A ground-state bootstrap for a spin-½ chain with XZX, XZ, ZX and Z terms

Each site n ∈ ℤ has a spin ½, with Pauli matrices Xₙ, Yₙ, Zₙ, and

H = Σₙ [−XₙZₙ₊₁Xₙ₊₂ + 0.75 (XₙZₙ₊₁ + ZₙXₙ₊₁) + 0.25 Zₙ].

Without a trial state, bound ⟨Xₙ⟩ and the energy per site, e, in every translation-invariant ground state.

Bounds are rounded outwards (lower ones down, upper ones up). Widths and percentages come from the printed bounds.

A ground state is stationary and no local operator A can lower its energy, so ⟨[H, A]⟩ = 0 and ⟨A†[H, A]⟩ ≥ 0. Here

[H, Xₙ] = 2i(0.25Yₙ + 0.75Xₙ₋₁Yₙ + 0.75YₙXₙ₊₁ − Xₙ₋₁YₙXₙ₊₁),
[H, Yₙ] = 2i(−0.25Xₙ − 0.75Xₙ₋₁Xₙ + 0.75Zₙ₋₁Zₙ − 0.75XₙXₙ₊₁ + 0.75ZₙZₙ₊₁ − Xₙ₋₂Zₙ₋₁Zₙ + Xₙ₋₁XₙXₙ₊₁ − ZₙZₙ₊₁Xₙ₊₂),
[H, Zₙ] = 2i(−0.75Zₙ₋₁Yₙ − 0.75YₙZₙ₊₁ + Xₙ₋₂Zₙ₋₁Yₙ + YₙZₙ₊₁Xₙ₊₂).

A semidefinite program over locally translation-invariant density matrices on four spins gives only ⟨Xₙ⟩ ≥ −1. Each line adds one equation, or the real part of one inequality, rescaled and with its strings translated to the origin. It was picked for its gain and brevity, from up to 12 violated ones tried at that step. Its value at the previous optimum and the program's new bound follow. Any last steps that gained almost nothing are left out.
- A = X₁Y₂X₃: ⟨4X₁ − 6X₁X₂ − X₁X₂X₃ + X₁Y₂Y₃ + Y₁Y₂X₃ + 6X₁Y₂Y₃X₄⟩ = 0 (was −9.00), and now ⟨Xₙ⟩ ≥ −0.545.
- A = X₁Y₂: ⟨3X₁ − 3X₁X₂ − Y₁Y₂ + 3X₁X₂X₃ − 3X₁Y₂Y₃ − 3X₁Z₂Z₃ + 4X₁Z₂Z₃X₄⟩ = 0 (was −4.21), and now ⟨Xₙ⟩ ≥ −0.528.
- A = Y₁: ⟨X₁ + 6X₁X₂ − 6Z₁Z₂ − 4X₁X₂X₃ + 4X₁Z₂Z₃ + 4Z₁Z₂X₃⟩ = 0 (was −2.02), and now ⟨Xₙ⟩ ≥ −0.521.

Starting afresh from ⟨Xₙ⟩ ≤ 1:
- A = Z₁X₂ − iZ₁Y₂: ⟨6X₁ + 2Z₁ + 3X₁Z₂ + 15Z₁X₂ − 16X₁Z₂X₃ + 6Z₁X₂Z₃ − 8X₁Z₂X₃Z₄⟩ ≤ −2 (was 6.00), and now ⟨Xₙ⟩ ≤ 0.749.
- A = Y₁X₂: ⟨3X₁ − 3X₁X₂ − Y₁Y₂ + 3X₁X₂X₃ − 3Y₁Y₂X₃ − 3Z₁Z₂X₃ + 4X₁Z₂Z₃X₄⟩ = 0 (was 2.69), and now ⟨Xₙ⟩ ≤ 0.648.
- A = 2X₁ − iY₁ − iY₁X₂: ⟨12X₁ + 13Z₁ + 13X₁Z₂ + 29Z₁X₂ − 4X₁X₃ − 30X₁Z₂X₃ + 6Z₁X₂X₃ − 8X₁Z₂X₃X₄⟩ ≤ −16 (was −2.49), and now ⟨Xₙ⟩ ≤ 0.584.
- A = X₁Y₂X₃: ⟨4X₁ − 6X₁X₂ − X₁X₂X₃ + X₁Y₂Y₃ + Y₁Y₂X₃ + 6X₁Y₂Y₃X₄⟩ = 0 (was 2.24), and now ⟨Xₙ⟩ ≤ 0.541.

Starting afresh from e ≤ 1.530:
- A = Y₁ + iX₁X₂: ⟨6X₁ − 3Z₁ − 12X₁Z₂ − 6Y₁Y₂ − 12Z₁X₂ − 6X₁X₃ + 20X₁Z₂X₃ + 8Y₁Y₂X₃⟩ ≥ 6 (was −37.97), and now e ≤ 0.175.
- A = Z₁ + Z₂ + Z₁Z₂: ⟨3X₁ + 3X₁Z₂ + 3Z₁X₂ − 4X₁X₃ − 8X₁Z₂X₃ + 3Z₁X₂Z₃ − 2X₁Z₂X₃Z₄ − 2Z₁X₂Z₃X₄⟩ ≤ 0 (was 7.90), and now e ≤ 0.139.
- A = Z₁ − 2X₂ + iX₁Y₂: ⟨6X₁ − 3Z₁ − 12X₁Z₂ + 6Y₁Y₂ − 6Z₁X₂ − 6X₁X₃ + 16X₁Z₂X₃ − 8Y₁Y₂X₃ − 4Z₁X₂X₃⟩ ≥ 6 (was −3.71), and now e ≤ 0.038.

The state may be averaged over complex conjugation and over the Pauli strings that commute with H, which settles many equations. With the remaining ones that fit the window (for single strings A within it), and the inequalities of all A on k adjacent spins, the bounds are as follows. Widths are those of e, relative to the estimate |e| ≈ 1.52603 from the trial state below.

spins | k | equations | ⟨Xₙ⟩ | e | width / |e| | time
3 | 1 | 1 | −0.789 to 0.642 | −1.603 to 0.001 | 105% | 0.07 s
4 | 2 | 6 | −0.519 to 0.444 | −1.530 to −0.555 | 64% | 0.2 s
5 | 3 | 28 | −0.505 to −0.453 | −1.5279 to −1.482 | 3.0% | 2 s
6 | 3 | 120 | −0.504 to −0.490 | −1.527 to −1.514 | 0.85% | 30 s

A matrix-product state of bond dimension 16 has ⟨Xₙ⟩ = −0.5027 and proves e ≤ −1.52603. On five spins:

conditions | ⟨Xₙ⟩
equations only | −0.509 to 0.681
equations, k = 1 | −0.509 to 0.462
equations, k = 2 | −0.508 to 0.386
equations, k = 3 | −0.505 to −0.453
e ≤ −1.52603 only | −0.527 to −0.470
equations, k = 3, e ≤ −1.52603 | −0.5033 to −0.4969

On five spins positivity alone gives e ≥ −1.5279, and commutators add nothing to these digits. Without a trial state, the best bounds are −0.504 ≤ ⟨Xₙ⟩ ≤ −0.490 and −1.527 ≤ e ≤ −1.514. They come from the first table's row for six spins. The programs' certificates are not printed.